Uncertainty principles compared for a three-term power-law potential in four dimensions

(a) A particle in four dimensions has H = −∇² + V with V = 2r³ + 2r − 10/r (ħ²/2m = 1). E₀ is its lowest energy with angular momentum ℓ = 1. Find which inequalities for the kinetic energy T bound E₀, and how well.
(b) As in (a), with V = 2r³ + 9r − 10/r.

Bounds are rounded outwards (lower ones down, upper ones up). Gaps and percentages come from the rounded numbers as printed.

(a) Writing ψ = rYf(r), with Y a spherical harmonic, makes f a radial function in 6 dimensions, with ∇²f = f″ + 5f′/r and weight r⁵.

The radial field r^q has divergence (q + 5)r^(q − 1), so Cauchy–Schwarz gives 4T⟨r^(2q)⟩ ≥ (q + 5)²⟨r^(q − 1)⟩². The power means ⟨r^k⟩^(1/k) grow with k.

Hardy, q = −1. T ≥ 4⟨1/r²⟩, so H ≥ U = 2r³ + 2r − 10/r + 4/r², and
  r²(U + 223/54) = 2r⁵ + 2r³ + 223r²/54 − 10r + 4 = (r − 2/3)²(2r³ + 61r²/24 + 9r/2 + 9) + r⁴/8 ≥ 0
gives E₀ ≥ −223/54 > −4.13.

Coulomb, q = 0. With s = 1/⟨1/r⟩, T ≥ 25/(4s²), while ⟨r³⟩ ≥ s³, ⟨r⟩ ≥ s and ⟨1/r⟩ = 1/s. So ⟨H⟩ ≥ F = 2s³ + 2s − 10/s + 25/(4s²), and
  s²(F + 1/5) = 2s⁵ + 2s³ + s²/5 − 10s + 25/4 = s(s − 5/6)²(2s² + 10s/3 + 37/6) + (1102/135)(s − 7/8)² + s/360 + 1/4320 ≥ 0
gives E₀ ≥ −1/5 = −0.2.

Heisenberg, q = 1. With s = √⟨r²⟩, T ≥ 9/s². But ⟨r⟩ ≤ s and ⟨1/r⟩ ≥ 1/s point the wrong way for 2r and −10/r, so the minimum of 2s³ + 2s − 10/s + 9/s², about 3.000, is not shown to be a bound. Numerically it lies above E₀.

Sharing T. A share α holds off the attraction, as αT − 10⟨1/r⟩ ≥ −4/α by q = 0, and the rest uses q = 1/2, with s = ⟨r⟩ and T ≥ 121/(16s²). The best share is near 0.66. For α = 2/3 the rest is at least F = 2s³ + 2s + 121/(48s²), and
  s²(F − 19/3) = 2s⁵ + 2s³ − 19s²/3 + 121/48 = (s − 9/10)²(2s³ + 18s²/5 + 343s/50 + 1162/375) + 21s/1000 + 1637/150000 ≥ 0
gives E₀ ≥ −6 + 19/3 = 1/3 > 0.33.

Upper bound. The mean energy of any trial state is at least E₀. The state f = e^(−a²r²/2) has ⟨rⁿ⁺²⟩/⟨rⁿ⟩ = (n + 6)/(2a²) and ⟨r⟩ = 15√π/(16a), and kinetic energy 3a². So ⟨H⟩ = 3a² + 105√π/(16a³) + 15√π/(8a) − 15√π·a/4, which has a minimum near a = 1.81, and a = 7/4 gives E₀ ≤ 147/16 + 60√π/49 + 15√π/14 − 105√π/16 < 1.63.

A more flexible state does better. Take f = (1 + 33r/2)φ with φ = e^(−9r/2), so that f′/φ = 12 − 297r/4. Averaging over the normalized φ², ⟨rⁿ⁺¹⟩/⟨rⁿ⟩ = (n + 6)/9, so ⟨1/r⟩ = 9/5, ⟨r⟩ = 2/3, ⟨r²⟩ = 14/27, ⟨r³⟩ = 112/243, ⟨r⁴⟩ = 112/243 and ⟨r⁵⟩ = 1120/2187. Then
  norm = ⟨1089r²/4 + 33r + 1⟩ = 847/6 + 22 + 1 = 985/6
  kinetic = ⟨88209r²/16 − 1782r + 144⟩ = 22869/8 − 1188 + 144 = 14517/8
  potential = ⟨1089r⁵/2 + 66r⁴ + 1093r³/2 + 66r² − 5441r/2 − 330 − 10/r⟩ = 67760/243 + 2464/81 + 61208/243 + 308/9 − 5441/3 − 330 − 18 = −380609/243
and E₀ ≤ (14517/8 − 380609/243)/(985/6) < 1.52.

So 0.33 ≤ E₀ ≤ 1.52, a gap of 12% of the kinetic energy (10.2). Numerically (uncertified) E₀ ≈ 1.384. On the same scale the lower bounds −4.13, −0.20 and 0.33 miss it by 54%, 16% and 10%, and the upper bounds 1.63 and 1.52 by 2.4% and 1.3%.

(b) Hardy, q = −1. T ≥ 4⟨1/r²⟩, so H ≥ U = 2r³ + 9r − 10/r + 4/r², and
  r²(U − 1/6) = 2r⁵ + 9r³ − r²/6 − 10r + 4 = (r − 7/12)²(2r³ + 7r²/3 + 3744r/343 + 576/49) + 1039r³/8232 + 401r²/21168 ≥ 0
gives E₀ ≥ 1/6 > 0.16.

Coulomb, q = 0. With s = 1/⟨1/r⟩, T ≥ 25/(4s²), while ⟨r³⟩ ≥ s³, ⟨r⟩ ≥ s and ⟨1/r⟩ = 1/s. So ⟨H⟩ ≥ F = 2s³ + 9s − 10/s + 25/(4s²), and
  s²(F − 21/4) = 2s⁵ + 9s³ − 21s²/4 − 10s + 25/4 = (s − 3/4)²(2s³ + 3s² + 99s/8 + 85/8) + (s − 131/256)² + 759/65536 ≥ 0
gives E₀ ≥ 21/4 = 5.25.

Heisenberg, q = 1. With s = √⟨r²⟩, T ≥ 9/s². But ⟨r⟩ ≤ s and ⟨1/r⟩ ≥ 1/s point the wrong way for 9r and −10/r, so the minimum of 2s³ + 9s − 10/s + 9/s², about 9.541, is not shown to be a bound. Numerically it lies above E₀.

Sharing T. A share α holds off the attraction, as αT − 10⟨1/r⟩ ≥ −4/α by q = 0, and the rest uses q = 1/2, with s = ⟨r⟩ and T ≥ 121/(16s²). The best share is near 0.58. For α = 3/5 the rest is at least F = 2s³ + 9s + 121/(40s²), and
  s²(F − 103/8) = 2s⁵ + 9s³ − 103s²/8 + 121/40 = (s − 4/5)²(2s³ + 16s²/5 + 321s/25 + 1621/1000) + 4(s − 703/1000)² + 2681/250000 ≥ 0
gives E₀ ≥ −20/3 + 103/8 = 149/24 > 6.20.

Upper bound. The state f = e^(−a²r²/2) has ⟨rⁿ⁺²⟩/⟨rⁿ⟩ = (n + 6)/(2a²) and ⟨r⟩ = 15√π/(16a), and kinetic energy 3a². So ⟨H⟩ = 3a² + 105√π/(16a³) + 135√π/(16a) − 15√π·a/4, which has a minimum near a = 2.04, and a = 2 gives E₀ ≤ 12 + 105√π/128 + 135√π/32 − 15√π/2 = 12 − 315√π/128 < 7.64.

A more flexible state does better. Take f = (1 + 16r)φ with φ = e^(−5r), so that f′/φ = 11 − 80r. Averaging over the normalized φ², ⟨rⁿ⁺¹⟩/⟨rⁿ⟩ = (n + 6)/10, so ⟨1/r⟩ = 2, ⟨r⟩ = 3/5, ⟨r²⟩ = 21/50, ⟨r³⟩ = 42/125, ⟨r⁴⟩ = 189/625 and ⟨r⁵⟩ = 189/625. Then
  norm = ⟨256r² + 32r + 1⟩ = 2688/25 + 96/5 + 1 = 3193/25
  kinetic = ⟨6400r² − 1760r + 121⟩ = 2688 − 1056 + 121 = 1753
  potential = ⟨512r⁵ + 64r⁴ + 2306r³ + 288r² − 2551r − 320 − 10/r⟩ = 96768/625 + 12096/625 + 96852/125 + 3024/25 − 7653/5 − 320 − 20 = −500401/625
and E₀ ≤ (1753 − 500401/625)/(3193/25) < 7.46.

So 6.20 ≤ E₀ ≤ 7.46, a gap of 9.8% of the kinetic energy (12.8). Numerically (uncertified) E₀ ≈ 7.341. On the same scale the lower bounds 0.16, 5.25 and 6.20 miss it by 56%, 16% and 8.9%, and the upper bounds 7.64 and 7.46 by 2.3% and 0.93%.